Densest packings on the hcp lattice that avoid given separations

The infinite hcp lattice consists of the integer points (x, y, z) with x − y ≡ 0 mod 3 for even z and x − y ≡ 1 mod 3 for odd z, with metric R² = x² + xy + y² + 2z². Each site has an occupation n = 0 or 1. Pairs fall into symmetry classes, and no two particles may form a pair of an excluded class.

class | R² | example | pairs per site
1 | 3 | (0,0,0) to (1,1,0), Δz = 0 | 3
2 | 6 | (0,0,0) to (0,2,1) | 3
3 | 8 | (0,0,0) to (0,0,2) | 1
4 | 9 | (0,0,0) to (2,1,1), Δz = ±1 | 6
4′ | 9 | (0,0,0) to (3,0,0), Δz = 0 | 3

Bound the greatest density θ of this hard-core gas, over all configurations, when the excluded classes are {2, 4}, {1, 2, 4} or {1, 2, 3, 4, 4′}.

An inequality that holds in every state of a small cluster can be averaged over all the cluster's symmetry images. That makes it a linear constraint on θ = ⟨n⟩ in any configuration, periodic or not. Below, a, b, c, … are the values on a cluster's sites, in order, and brackets give the classes of their pairs.

Excluding {2, 4}.
On the pair a (0,0,0), b (0,2,1) [excluded], ⟨(1−a)(1−b)⟩ = 1 − 2θ ≥ 0. Hence θ ≤ 1/2.
With particles only where z ≡ 0 mod 2 (2-site cell, space group P-6m2), θ = 1/2 is attained.

Excluding {1, 2, 4}.
On the equilateral triangle a (0,0,0), b (1,1,0), c (−1,2,0) [all pairs excluded], only one particle fits, so 1 − 3θ ≥ 0. Hence θ ≤ 1/3.
On a (2,−1,0), b (0,0,0), c (3,0,0), d (1,1,0), e (−1,2,0), f (2,2,0), g (0,3,0), k (2,−2,1), l (0,−1,1), m (1,0,1), o (4,0,1), p (2,1,1), r (0,2,1), s (3,2,1), t (−2,3,1), u (−1,4,1), add these lines, whose means follow the arrows:
  −2(a + b + c + e + f + g) − 3d → −15θ
  ae + af + bc + bg + cg + ef − (kp + lr + mo + mt + pu + rs) → 0, in a further class 4′, with R² = 9
  ag + bf + ce − (ko + lt + su) → 0, in a further class 6, with R² = 12
Over 242 allowed states the least sum is −3, so 1 − 5θ ≥ 0. Hence θ ≤ 1/5.
With particles only at (0,0,0), (1,4,0), (1,7,0), (1,0,1), (4,0,1), (1,3,1), with periods (0,0,2), (4,4,0), (−4,8,0) (32-site cell, space group P-62c), θ = 3/16, which is 1/80 short.

Excluding {1, 2, 3, 4, 4′}.
On a (2,−1,0), b (0,0,0), c (3,0,0), d (1,1,0), e (−1,2,0), f (2,2,0), g (0,3,0), k (2,−2,1), l (0,−1,1), m (3,−1,1), o (1,0,1), p (−1,1,1), r (2,1,1), s (0,2,1), t (2,−1,2), u (0,0,2), v (3,0,2), w (1,1,2), β (−1,2,2), γ (2,2,2), ζ (0,3,2), add:
  −(c + e + f + g + m + o + p + r + s + v + β + γ + ζ) → −13θ
  cm + ep + mv + pβ − (ak + bl + kt + lu) → 0, in a further class 1′, with R² = 3
  cγ + eζ + fv + fζ + gβ + gγ − (au + aw + bt + bw + dt + du) → 0, in a further class 5, with R² = 11
Over 285 allowed states the least sum is −2, so 2 − 13θ ≥ 0. Hence θ ≤ 2/13.
With particles only where 4x − 2y − z ≡ 0, 3 mod 14 (14-site cell, space group P-1), θ = 1/7, which is 1/91 short.

excluded classes | sites in the largest cluster that the bound uses | upper bound | packing's density | gap relative to that density
{2, 4} | 2 | 1/2 | 1/2 | 0
{1, 2, 4} | 16 | 1/5 | 3/16 | 6.7%
{1, 2, 3, 4, 4′} | 21 | 2/13 | 1/7 | 7.7%